How far apart must charges 1 and −2.5 be to hold a σ electron?

In atomic units and in the continuum, h = −∇²/2 − 1/r₁ + 2.5/r₂, with the centres fixed R apart. Bound R*, the infimum of the R at which h has a negative level with angular momentum 0 about the axis.

Bounds within the proof are rounded outwards (lower ones down, upper ones up), with P's coefficients rounded down. Gaps come from the printed bounds.

1. A positive supersolution. Put ξ = (r₁ + r₂)/R, η = (r₂ − r₁)/R, y = 1/(ξ + 1), x = (1 − η)/2 and ψ = yˢe^(βη)P(x). Then hψ/ψ is a positive multiple of GP/P − f, with
f = s(s − 1) − 2s²y − 1.5Rξ and GP = x(1 − x)(4βP′ − 4β²P − P″) + (1 − 2x)((2β − 3.5R)P − P′).
By Barta's inequality, P > 0 and GP ≥ P·sup f prove h ≥ 0 at this angular momentum. That carries over to all smaller R, since in units of R the operator R²h is linear in R, and purely kinetic at R = 0. x runs over [0, 1], where a polynomial is nonnegative if its coefficients' running sums are. Each P below has positive running sums.
At R = 3.9, s = 3.9 gives f = 17.16 − 30.42y − 5.85/y ≤ 17.16 − 2√(30.42·5.85) ≤ −9.52. With β = 2.1, P = 1 has GP + 9.52P = 0.07 + 1.26x + 17.64x², with running sums 0.07, 1.33, 18.97.
At R = 4.3, s = 4.1 gives f = 19.16 − 33.62y − 6.45/y ≤ 19.16 − 2√(33.62·6.45) ≤ −10.29. With β = 2.9, P = 1 + 1.04x has GP + 10.29P = 0.0856x + 5.8304x² + 34.9856x³, with running sums 0, 0.0856, 5.916, 40.9016.
At R = 4.4, s = 4.1 gives f = 19.31 − 33.62y − 6.6/y ≤ 19.31 − 2√(33.62·6.6) ≤ −10.48. With β = 2.5, P = 1 + 0.08x − 0.81x² has GP + 10.48P = 0.0064x + 2.7392x² + 21.602x³ − 20.25x⁴, with running sums 0, 0.0064, 2.7456, 24.3476, 4.0976.
At R = 4.5, s = 4.2 gives f = 20.19 − 35.28y − 6.75/y ≤ 20.19 − 2√(35.28·6.75) ≤ −10.67. With β = 3.5, P = 1 + 1.92x + 0.72x² − 1.39x³ − 1.66x⁴ has GP + 10.67P = 0.0264x + 0.0124x² + 0.0712x³ + 8.0978x⁴ + 77.14x⁵ − 81.34x⁶, with running sums 0, 0.0264, 0.0388, 0.11, 8.2078, 85.3478, 4.0078.

2. A bound state at R = 5.1. Take e^(−2.06ξ)Y with Y = 1 + 6η + 16η² + 12η³. The volume element is (ξ² − η²)dξ dη. So for charges Z₁ and Z₂ and a decay rate w in ξ, ⟨h⟩ = 2⟨w²(ξ² − 1) + (1 − η²)Y′²/Y² − R(Z₁ + Z₂)ξ − R(Z₁ − Z₂)η⟩/(R²⟨ξ² − η²⟩), with separate averages over ξ and η. The weight e^(−4.12ξ) on ξ > 1 gives ⟨ξ⟩ = 128/103 and ⟨ξ²⟩ = 17009/10609. Also
Y² = 1 + 12η + 68η² + 216η³ + 400η⁴ + 384η⁵ + 144η⁶ and (1 − η²)Y′² = 36 + 384η + 1420η² + 1920η³ − 160η⁴ − 2304η⁵ − 1296η⁶.
The weight Y² has mean 2609/21 on |η| < 1, and gives ⟨η⟩ = 10716/13045, ⟨η²⟩ = 9143/13045 and ⟨(1 − η²)Y′²/Y²⟩ = 6136/2609. So
⟨h⟩ ≈ 2(2.06²·0.6033 + 2.3519 + 7.65·1.2427 − 17.85·0.82146)/(5.1²(1.6033 − 0.70088)), and ⟨h⟩ ≤ −0.0208. The continuum starts at 0, so there is a level.

Result: 4.5 ≤ R* ≤ 5.1. Relative to the upper bound, 5.1, the gaps are 23.5% (degree 0), 15.7% (degree 1), 13.7% (degree 2) and 11.8% (degree 4).